A ring of 17 squares around 1/10 of a flux quantum

· · A · · ·
B C D E F ·
G H ○ ○ I ·
J ○ ○ ○ K ·
L M N O P Q

A flux f = 1/10 threads the hole ○, and the lettered unit squares are field-free, with Neumann walls. Bound the lowest eigenvalue λ₁ of the continuum magnetic Laplacian.

Bounds, including those on the difference between two levels, are rounded outwards (lower ones down, upper ones up). Gaps and that difference come from the printed bounds.

For an upper bound, let ψ have constant modulus, and let its phase change only across the strips from the hole to the outside: E, I, J, K, M, N and O of length 1; AD, CH and GH of length 2. They cross at right angles in H, and add like resistors, to Σ1/length = 17/2, so λ₁ ≤ (π/5)²/(17×17/2) ≤ 0.00274.

From below, split ψ into its means on the squares and a remainder, which costs at least π². That gives 1/λ₁ ≤ 1/a + 1/π², where a is the lowest level of the squares' graph Laplacian, with the phase π/5 on LM. Less 0.00178, that matrix has these Gaussian pivots:

square | neighbours | diagonal | pivot
A | D | 0.99822 | 0.998
B | C G | 1.99822 | 1.998
C | B D H | 2.99822 | 2.498
D | A C E | 2.99822 | 1.596
E | D F | 1.99822 | 1.372
F | E I | 1.99822 | 1.269
G | B H J | 2.99822 | 2.354
H | C G | 1.99822 | 0.722
I | F K | 1.99822 | 1.161
J | G L | 1.99822 | 1.135
K | I P | 1.99822 | 1.118
L | J M | 1.99822 | 1.102
M | L N | 1.99822 | 1.091
N | M O | 1.99822 | 1.082
O | N P | 1.99822 | 1.074
P | K O Q | 2.99822 | 1.002
Q | P | 0.99822 | 8.1×10⁻⁵

All 17 are positive, so a > 0.00178 and λ₁ ≥ 0.00177. On Crouzeix–Raviart triangles of diameter h:

h | edges | Liu's bound | linear Ritz | gap/Ritz | time
1 | 118 | 0.00193 | 0.00234 | 18% | 20 ms
1/2 | 440 | 0.00203 | 0.00220 | 7.7% | 40 ms
1/4 | 1696 | 0.002076 | 0.002140 | 3.0% | 70 ms
1/8 | 6656 | 0.002094 | 0.002120 | 1.2% | 0.3 s

Given Liu's bound on a higher level, Lehmann–Goerisch with quartic elements encloses two.

f | graph bound | given | λ₁ | λ₂ | strips' bound
1/10 | 0.00177 | λ₃ ≥ 0.269 | 0.002106 to 0.002107 | 0.1556 to 0.1558 | 2π²/7225 ≤ 0.00274
1/5 | 0.00710 | λ₃ ≥ 0.304 | 0.008400 to 0.008401 | 0.1289 to 0.1290 | 8π²/7225 ≤ 0.0110
3/10 | 0.0158 | λ₃ ≥ 0.346 | 0.01878 to 0.01879 | 0.1012 to 0.1013 | 18π²/7225 ≤ 0.0246
2/5 | 0.0278 | λ₃ ≥ 0.387 | 0.03290 to 0.03291 | 0.07616 to 0.07618 | 32π²/7225 ≤ 0.0438
9/20 | 0.0345 | λ₃ ≥ 0.404 | 0.04076 to 0.04078 | 0.06551 to 0.06553 | 81π²/14450 ≤ 0.0554
1/2 | 0.0392 | λ₃ ≥ 0.412 | 0.04577 to 0.04578 | 0.05958 to 0.05959 | 2π²/289 ≤ 0.0684

At f = 1/2 they avoid crossing by 0.0138 to 0.0139, and the lower quartic state has these probabilities, in percent and uncertified:

   ·    · 10.9    ·    ·    ·
10.9 10.9 10.3  8.3  6.3    ·
 9.7 10.5    ○    ○  4.0    ·
 7.1    ○    ○    ○  1.7    ·
 4.8  2.6  0.7  0.1  0.5  0.7